Concavity between exact solutions for a cosh-type well in three-dimensional hyperbolic space

(a) A particle in three-dimensional hyperbolic space of curvature −1 has H = −∇² + V with V = (9/4) cosh⁴r − (57/4) cosh²r (ħ²/2m = 1), where r is the distance from a fixed point. E₀ is its lowest energy. Enclose E₀ using nearby potentials whose lowest states are known in closed form.
(b) As in (a), with V = 4 cosh⁴r − 20 cosh²r.
(c) As in (a), with V = 9 cosh⁴r − 33 cosh²r.

Bounds, including those on roots, are rounded outwards (lower ones down, upper ones up). Gaps and percentages come from the rounded numbers as printed.

(a) The ground state has no node, so work among radial states. Here ∇²ψ = ψ″ + 2ψ′ coth r, with weight sinh²r. Put y = sech²r ∈ (0, 1], so that y′ = −2y tanh r, tanh²r = 1 − y and V = 9/(4y²) − 57/(4y).

Let λ be the coefficient of 1/y in V, here −57/4. The lowest level E(λ) is a minimum of linear functions, so it is concave. With φ = e^(−(3/4)cosh²r) cosh r,
  Hφ = [(λ + 45/4)/y − 15/2]φ
  H((1/y)φ) = [(λ + 69/4)/y² − 51/(2y) + 6]φ
  H((1/y²)φ) = [(λ + 93/4)/y³ − 103/(2y²) + 20/y]φ
At λ = −6N − 45/4, H keeps polynomials of degree N in 1/y, times φ. The N + 1 eigenfunctions so found have at most N nodes, so they are the lowest.

N = 0, λ = −45/4: E = −15/2.

N = 1, λ = −69/4: the matrix [[−15/2, 6], [−6, −51/2]] has the characteristic polynomial E² + 33E + 909/4, with lowest root −33/2 − 3√5, between −23.2083 and −23.2082.

N = 2, λ = −93/4: the matrix [[−15/2, 6, 0], [−12, −51/2, 20], [0, −6, −103/2]] has the characteristic polynomial E³ + 169E²/2 + 8331E/4 + 115659/8, with lowest root between −46.1755 and −46.1754.

The chord from N = 0 to 1 lies under the curve, so E₀ ≥ (1/2)(−7.5) + (1/2)(−23.2083) ≥ −15.3542. The chord from N = 2 to 1, continued, lies over it: E₀ ≤ (3/2)(−23.2082) − (1/2)(−46.1755) ≤ −11.7245.

A trial state does better. Take ψ = (1 − y)φ with φ = sech⁵r, so that ψ′/φ = (7y − 5) tanh r. Averaging over the normalized φ², ⟨yⁿ⁺¹⟩/⟨yⁿ⟩ = 2(n + 4)/(2n + 11), so ⟨1/y²⟩ = 21/8, ⟨1/y⟩ = 3/2, ⟨y⟩ = 8/11, ⟨y²⟩ = 80/143 and ⟨y³⟩ = 64/143. Then
  norm = ⟨1 − 2y + y²⟩ = 1 − 16/11 + 80/143 = 15/143
  kinetic = ⟨25 − 95y + 119y² − 49y³⟩ = 25 − 760/11 + 9520/143 − 3136/143 = 79/143
  potential = ⟨9/(4y²) − 75/(4y) + 123/4 − 57y/4⟩ = 189/32 − 225/8 + 123/4 − 114/11 = −645/352
and E₀ ≤ (79/143 − 645/352)/(15/143) = −5857/480 < −12.2020.

So −15.3542 ≤ E₀ ≤ −12.2020, a gap of 40% of the zero-point energy (7.98). Numerically (uncertified) E₀ ≈ −14.58276. On the same scale the lower bound misses it by 9.7%, and the upper bounds −11.7245 and −12.2020 by 36% and 30%.

(b) Put y = sech²r ∈ (0, 1], so that y′ = −2y tanh r, tanh²r = 1 − y and V = 4/y² − 20/y.

Let λ be the coefficient of 1/y in V, here −20. With φ = e^(−cosh²r) cosh r,
  Hφ = [(λ + 16)/y − 9]φ
  H((1/y)φ) = [(λ + 24)/y² − 29/y + 6]φ
  H((1/y²)φ) = [(λ + 32)/y³ − 57/y² + 20/y]φ
At λ = −8N − 16, H keeps polynomials of degree N in 1/y, times φ.

N = 0, λ = −16: E = −9.

N = 1, λ = −24: the matrix [[−9, 6], [−8, −29]] has the characteristic polynomial E² + 38E + 309, with lowest root −19 − 2√13, between −26.2112 and −26.2111.

N = 2, λ = −32: the matrix [[−9, 6, 0], [−16, −29, 20], [0, −8, −57]] has the characteristic polynomial E³ + 95E² + 2683E + 21789, with lowest root between −50.2003 and −50.2002.

The chord from N = 0 to 1 lies under the curve, so E₀ ≥ (1/2)(−9) + (1/2)(−26.2112) ≥ −17.6056. The chord from N = 2 to 1, continued, lies over it: E₀ ≤ (3/2)(−26.2111) − (1/2)(−50.2003) ≤ −14.2165.

A trial state does better. Take ψ = (1 − y)φ with φ = sech⁶r, so that ψ′/φ = (8y − 6) tanh r. Averaging over the normalized φ², ⟨yⁿ⁺¹⟩/⟨yⁿ⟩ = 2(n + 5)/(2n + 13), so ⟨1/y²⟩ = 33/16, ⟨1/y⟩ = 11/8, ⟨y⟩ = 10/13, ⟨y²⟩ = 8/13 and ⟨y³⟩ = 112/221. Then
  norm = ⟨1 − 2y + y²⟩ = 1 − 20/13 + 8/13 = 1/13
  kinetic = ⟨36 − 132y + 160y² − 64y³⟩ = 36 − 1320/13 + 1280/13 − 7168/221 = 108/221
  potential = ⟨4/y² − 28/y + 44 − 20y⟩ = 33/4 − 77/2 + 44 − 200/13 = −85/52
and E₀ ≤ (108/221 − 85/52)/(1/13) = −1013/68 < −14.8970.

So −17.6056 ≤ E₀ ≤ −14.8970, a gap of 34% of the zero-point energy (8.07). Numerically (uncertified) E₀ ≈ −16.92820. On the same scale the lower bound misses it by 8.4%, and the upper bounds −14.2165 and −14.8970 by 34% and 25%.

(c) Put y = sech²r ∈ (0, 1], so that y′ = −2y tanh r, tanh²r = 1 − y and V = 9/y² − 33/y.

Let λ be the coefficient of 1/y in V, here −33. With φ = e^(−(3/2)cosh²r) cosh r,
  Hφ = [(λ + 27)/y − 12]φ
  H((1/y)φ) = [(λ + 39)/y² − 36/y + 6]φ
  H((1/y²)φ) = [(λ + 51)/y³ − 68/y² + 20/y]φ
At λ = −12N − 27, H keeps polynomials of degree N in 1/y, times φ.

N = 0, λ = −27: E = −12.

N = 1, λ = −39: the matrix [[−12, 6], [−12, −36]] has the characteristic polynomial E² + 48E + 504, with lowest root −24 − 6√2, between −32.4853 and −32.4852.

N = 2, λ = −51: the matrix [[−12, 6, 0], [−24, −36, 20], [0, −12, −68]] has the characteristic polynomial E³ + 116E² + 4080E + 42048, with lowest root between −58.6876 and −58.6875.

The chord from N = 0 to 1 lies under the curve, so E₀ ≥ (1/2)(−12) + (1/2)(−32.4853) ≥ −22.2427. The chord from N = 2 to 1, continued, lies over it: E₀ ≤ (3/2)(−32.4852) − (1/2)(−58.6876) ≤ −19.384.

A trial state does better. Take ψ = (1 − 5y/6)φ with φ = sech⁷r, so that ψ′/φ = (15y/2 − 7) tanh r. Averaging over the normalized φ², ⟨yⁿ⁺¹⟩/⟨yⁿ⟩ = 2(n + 6)/(2n + 15), so ⟨1/y²⟩ = 143/80, ⟨1/y⟩ = 13/10, ⟨y⟩ = 4/5, ⟨y²⟩ = 56/85 and ⟨y³⟩ = 896/1615. Then
  norm = ⟨1 − 5y/3 + 25y²/36⟩ = 1 − 4/3 + 70/153 = 19/153
  kinetic = ⟨49 − 154y + 645y²/4 − 225y³/4⟩ = 49 − 616/5 + 1806/17 − 10080/323 = 1337/1615
  potential = ⟨9/y² − 48/y + 245/4 − 275y/12⟩ = 1287/80 − 312/5 + 245/4 − 55/3 = −163/48
and E₀ ≤ (1337/1615 − 163/48)/(19/153) < −20.6789.

So −22.2427 ≤ E₀ ≤ −20.6789, a gap of 18% of the zero-point energy (8.53). Numerically (uncertified) E₀ ≈ −21.71780. On the same scale the lower bound misses it by 6.2%, and the upper bounds −19.3840 and −20.6789 by 27% and 12%.